A particle in a polyiamond of 33 triangles

·· ·· ▼A ▲B ▼C ▲D ▼E ▲F ·· ··
·· ▼G ▲H ▼I ▲J ▼K ▲L ▼M ▲N ··
▼O ▲P ▼Q ▲R ▼S ▲T ▼U ▲V ▼W ▲X
·· ▼Y ▲Z ▼a ▲b ▼c ▲d ▼e ▲f ▼g

These equilateral triangles of side 1 are joined along their common edges. Bound the lowest eigenvalue λ₁ of the continuum −∇² with hard walls. Then enclose the next levels.

Bounds are rounded outwards (lower ones down, upper ones up), and the tabulated levels μ are rounded down. Gaps and ratios come from the printed bounds.

The area is 33√3/4, so Faber–Krahn gives λ₁ ≥ 1.271. Along the three lattice directions, chord lengths ℓ are at most (5, 4, 4) in S, T, U and c; (4, 4, 4) in I, J, K, L and M; (5, 4, 3) in Q, R, V, W, a, b, d and e. Each chord costs at least π²/ℓ², |∇ψ|² is 2/3 of the three squared derivatives' sum, and no triangle, listed or not, has a smaller Σ1/ℓ² than the first, so λ₁ ≥ (2π²/3)(1/25 + 1/16 + 1/16) ≥ 1.085.

Crouzeix–Raviart functions are linear on each triangle and match only at edge midpoints. Their lowest level μ obeys μu = 16u − 4s, where s sums u over the other edges of an edge's two triangles. By Collatz–Wielandt, the largest s/u for any positive u on the 41 inner edges bounds μ from below:

edge | u | s | s/u ≤
AB | 24 | 32 + 56 = 88 | 3.667
BC | 32 | 24 + 56 + 36 = 116 | 3.625
BI | 56 | 24 + 32 + 64 + 84 = 204 | 3.643
CD | 36 | 32 + 33 + 66 = 131 | 3.639
DE | 33 | 36 + 66 + 18 = 120 | 3.637
DK | 66 | 36 + 33 + 90 + 83 = 242 | 3.667
EF | 18 | 33 + 32 = 65 | 3.612
FM | 32 | 18 + 64 + 35 = 117 | 3.657
GH | 34 | 64 + 59 = 123 | 3.618
HI | 64 | 56 + 34 + 59 + 84 = 233 | 3.641
HQ | 59 | 34 + 64 + 47 + 70 = 215 | 3.645
IJ | 84 | 56 + 64 + 90 + 97 = 307 | 3.655
JK | 90 | 66 + 84 + 97 + 83 = 330 | 3.667
JS | 97 | 84 + 90 + 88 + 94 = 356 | 3.671
KL | 83 | 66 + 90 + 64 + 84 = 304 | 3.663
LM | 64 | 32 + 83 + 84 + 35 = 234 | 3.657
LU | 84 | 83 + 64 + 88 + 73 = 308 | 3.667
MN | 35 | 32 + 64 + 30 = 126 | 3.600
NW | 30 | 35 + 48 + 24 = 107 | 3.567
OP | 20 | 47 + 23 = 70 | 3.500
PQ | 47 | 59 + 20 + 23 + 70 = 172 | 3.660
PY | 23 | 20 + 47 + 15 = 82 | 3.566
QR | 70 | 59 + 47 + 88 + 62 = 256 | 3.658
RS | 88 | 97 + 70 + 62 + 94 = 323 | 3.671
Ra | 62 | 70 + 88 + 32 + 37 = 227 | 3.662
ST | 94 | 97 + 88 + 88 + 72 = 345 | 3.671
TU | 88 | 84 + 94 + 72 + 73 = 323 | 3.671
Tc | 72 | 94 + 88 + 41 + 40 = 263 | 3.653
UV | 73 | 84 + 88 + 48 + 48 = 268 | 3.672
VW | 48 | 30 + 73 + 48 + 24 = 175 | 3.646
Ve | 48 | 73 + 48 + 31 + 24 = 176 | 3.667
WX | 24 | 30 + 48 + 9 = 87 | 3.625
Xg | 9 | 24 + 9 = 33 | 3.667
YZ | 15 | 23 + 32 = 55 | 3.667
Za | 32 | 62 + 15 + 37 = 114 | 3.563
ab | 37 | 62 + 32 + 41 = 135 | 3.649
bc | 41 | 72 + 37 + 40 = 149 | 3.635
cd | 40 | 72 + 41 + 31 = 144 | 3.600
de | 31 | 48 + 40 + 24 = 112 | 3.613
ef | 24 | 48 + 31 + 9 = 88 | 3.667
fg | 9 | 9 + 24 = 33 | 3.667

So μ ≥ 16 − 4×268/73 = 96/73, from UV. Liu's bound 1/λ₁ ≤ 1/μ + (0.1893h)² allows for what such functions miss on triangles of side h. With h = 1 it gives λ₁ ≥ 1.255. From above, take a continuous piecewise linear ψ with these values on the lattice with h = 1/2, where dots lie on the wall:

         ·   ·   ·   ·   ·   ·   ·
           ·   2   5   7   7   5   ·
     ·   ·   ·   8  12  13  11   7   ·
       ·   3   9  15  18  17  14   7   ·
 ·   ·   ·   8  14  19  20  18  13   7   ·
   ·   2   6  12  16  19  19  16  11   5   ·
     ·   3   7  11  14  15  14  11   7   3   ·
       ·   3   5   7   8   8   7   5   3   ·
         ·   ·   ·   ·   ·   ·   ·   ·   ·

With Σψ² = 6268 and Σψψ′ = 17053 over neighbouring pairs, λ₁ ≤ 32(18804 − 17053)/(18804 + 17053) ≤ 1.563. On finer meshes, the same two methods give:

h | edges | μ | lower | upper | gap/upper | time
1/2 | 181 | 1.4466 | 1.428 | 1.554 | 8.1% | 10 ms
1/4 | 758 | 1.472 | 1.467 | 1.511 | 2.9% | 20 ms
1/8 | 3100 | 1.48224 | 1.481 | 1.497 | 1.1% | 60 ms
1/16 | 12536 | 1.48606 | 1.4857 | 1.4919 | 0.42% | 1.2 s (also bounding λ₂ to λ₉)

The finest mesh also proves λ₂ ≥ ρ = 3.25. For a normalized trial state u of energy Λ < ρ and a field σ with div σ = −Λu, let η² = ∫|σ − ∇u|². Lehmann–Goerisch gives 1/λ₁ ≤ 1/Λ + ρη²/(Λ²(ρ − Λ)).

degree | triangles | η² | lower | upper Λ | gap/upper | time
2 | 132 | 0.010 | 1.477 | 1.4961 | 1.3% | 20 ms
4 | 132 | 0.00272 | 1.4854 | 1.4905 | 0.34% | 30 ms
2 | 188, graded | 0.0015 | 1.4873 | 1.4901 | 0.19% | 20 ms
4 | 244, graded | 1.3×10⁻⁵ | 1.488763 | 1.488787 | 0.0016% | 50 ms

With λ₆ ≥ 7.98 and five trial states of degree 4, the matrix form of the same bound gives:

level | Liu, h = 1/16 | lower | upper | upper over λ₁'s
2 | 3.256 | 3.26603 | 3.26617 | 2.19
3 | 3.997 | 4.00360 | 4.00367 | 2.69
4 | 5.897 | 5.91784 | 5.91839 | 3.98
5 | 6.233 | 6.24940 | 6.24984 | 4.20